Local energies for the five-state quantum Potts model on two triangles that share a side

The bonds ⟨ij⟩ are 1–2, 1–3, 2–3, 2–4, 3–4. Each site has one of five colours. A bond with equal colours has energy J, and each change of one site's colour has amplitude −h. Enclose the lowest eigenvalue E₀ for
  (a) J = 3 on 2–3 and −2 elsewhere; h = 1 on sites 1, 4 and 3 elsewhere
  (b) J = 6; h = 1

Bounds are rounded outwards (lower ones down, upper ones up). Percentages come from the rounded numbers as printed.

(a) No off-diagonal element is positive, so by Perron–Frobenius some ground state is nonnegative and has every symmetry. Up to the site permutations (1 4) and (2 3), and renaming the colours, the amplitudes (with their weights) are ψ₁ on AAAA (5), ψ₂ on AAAB (40), ψ₃ on AABA (40), ψ₄ on AABB (40), ψ₅ on AABC (240), ψ₆ on ABBA (20), ψ₇ on ABBC (60), ψ₈ on ABCA (60), ψ₉ on ABCD (120). The weight w counts the configurations that share an amplitude. H is symmetric for the squared norm Σ wψ², and ⟨H⟩ = Σ wψ(Hψ)/Σ wψ². On the amplitudes, H acts as
  (Hψ)₁ = −5ψ₁ − 8ψ₂ − 24ψ₃
  (Hψ)₂ = −ψ₁ − 4ψ₂ − 6ψ₄ − 18ψ₅ − ψ₆ − 3ψ₇
  (Hψ)₃ = −3ψ₁ − 13ψ₃ − 2ψ₄ − 6ψ₅ − 3ψ₆ − 9ψ₈
  (Hψ)₄ = −6ψ₂ − 2ψ₃ − 4ψ₄ − 24ψ₅
  (Hψ)₅ = −3ψ₂ − ψ₃ − 4ψ₄ − 14ψ₅ − 3ψ₇ − ψ₈ − 8ψ₉
  (Hψ)₆ = −2ψ₂ − 6ψ₃ + 3ψ₆ − 6ψ₇ − 18ψ₈
  (Hψ)₇ = −2ψ₂ − 12ψ₅ − 2ψ₆ − ψ₇ − 12ψ₉
  (Hψ)₈ = −6ψ₃ − 4ψ₅ − 6ψ₆ − 12ψ₈ − 4ψ₉
  (Hψ)₉ = −16ψ₅ − 6ψ₇ − 2ψ₈ − 8ψ₉
The row sums are −37, −33, −36, −36, −34, −29, −29, −32, −32, so E₀ ≥ −37 (Gershgorin).

For any positive ψ, the lowest level is a weighted average of the entry-by-entry ratios Hψ/ψ, as the overlap of ψ with that nonnegative ground state shows. So the least ratio is a lower bound (Barta), while ⟨H⟩ is an upper bound. ψ = (6, 4, 5, 5, 4, 4, 4, 4, 4) gives Hψ = (−182, −140, −165, −150, −141, −122, −116, −134, −128), with ratios of about −30.33, −35, −33, −30, −35.25, −30.5, −29, −33.5, −32. The least gives E₀ ≥ −141/4 = −35.25, and ⟨H⟩ = (−5460 − 22400 − 33000 − 30000 − 135360 − 9760 − 27840 − 32160 − 61440)/(180 + 640 + 1000 + 1000 + 3840 + 320 + 960 + 960 + 1920) ≤ −33.0332.

ψ = (17, 13, 15, 15, 13, 11, 11, 12, 12) gives Hψ = (−549, −437, −495, −480, −437, −365, −359, −400, −394), with ratios of about −32.29, −33.62, −33, −32, −33.62, −33.18, −32.64, −33.33, −32.83. The least gives E₀ ≥ −437/13 ≥ −33.6154, and ⟨H⟩ = (−46665 − 227240 − 297000 − 288000 − 1363440 − 80300 − 236940 − 288000 − 567360)/(1445 + 6760 + 9000 + 9000 + 40560 + 2420 + 7260 + 8640 + 17280) ≤ −33.1650.

Hence −33.6154 ≤ E₀ ≤ −33.1650, a gap of 1.6% of the trial energy's depth below the best unsymmetrized configuration (at −5). Numerically (uncertified) E₀ ≈ −33.1724, so the lower bound has 98% of the slack.

(b) Now
  (Hψ)₁ = 30ψ₁ − 8ψ₂ − 8ψ₃
  (Hψ)₂ = −ψ₁ + 15ψ₂ − 2ψ₄ − 6ψ₅ − ψ₆ − 3ψ₇
  (Hψ)₃ = −ψ₁ + 9ψ₃ − 2ψ₄ − 6ψ₅ − ψ₆ − 3ψ₈
  (Hψ)₄ = −2ψ₂ − 2ψ₃ + 12ψ₄ − 12ψ₅
  (Hψ)₅ = −ψ₂ − ψ₃ − 2ψ₄ − ψ₇ − ψ₈ − 4ψ₉
  (Hψ)₆ = −2ψ₂ − 2ψ₃ + 6ψ₆ − 6ψ₇ − 6ψ₈
  (Hψ)₇ = −2ψ₂ − 4ψ₅ − 2ψ₆ + 2ψ₇ − 4ψ₉
  (Hψ)₈ = −2ψ₃ − 4ψ₅ − 2ψ₆ − 4ψ₈ − 4ψ₉
  (Hψ)₉ = −8ψ₅ − 2ψ₇ − 2ψ₈ − 4ψ₉
The row sums are 14, 2, −4, −4, −10, −10, −10, −16, −16, so E₀ ≥ −16.

ψ = (1, 2, 2, 2, 3, 3, 3, 5, 5) gives Hψ = (−2, −5, −23, −20, −36, −38, −36, −62, −60), with ratios of about −2, −2.5, −11.5, −10, −12, −12.67, −12, −12.4, −12. The least gives E₀ ≥ −38/3 ≥ −12.6667, and ⟨H⟩ = (−10 − 400 − 1840 − 1600 − 25920 − 2280 − 6480 − 18600 − 36000)/(5 + 160 + 160 + 160 + 2160 + 180 + 540 + 1500 + 3000) ≤ −11.8410.

ψ = (3, 5, 7, 6, 10, 11, 10, 18, 17) gives Hψ = (−6, −41, −77, −72, −120, −126, −120, −216, −204), with ratios of about −2, −8.2, −11, −12, −12, −11.45, −12, −12, −12. The least gives E₀ ≥ −12, and ⟨H⟩ = (−90 − 8200 − 21560 − 17280 − 288000 − 27720 − 72000 − 233280 − 416160)/(45 + 1000 + 1960 + 1440 + 24000 + 2420 + 6000 + 19440 + 34680) ≤ −11.9172.

Hence −12 ≤ E₀ ≤ −11.9172, a gap of 0.69% of the trial energy's depth below the best unsymmetrized configuration (at 0). Numerically E₀ ≈ −11.9267, so the lower bound has 89% of the slack.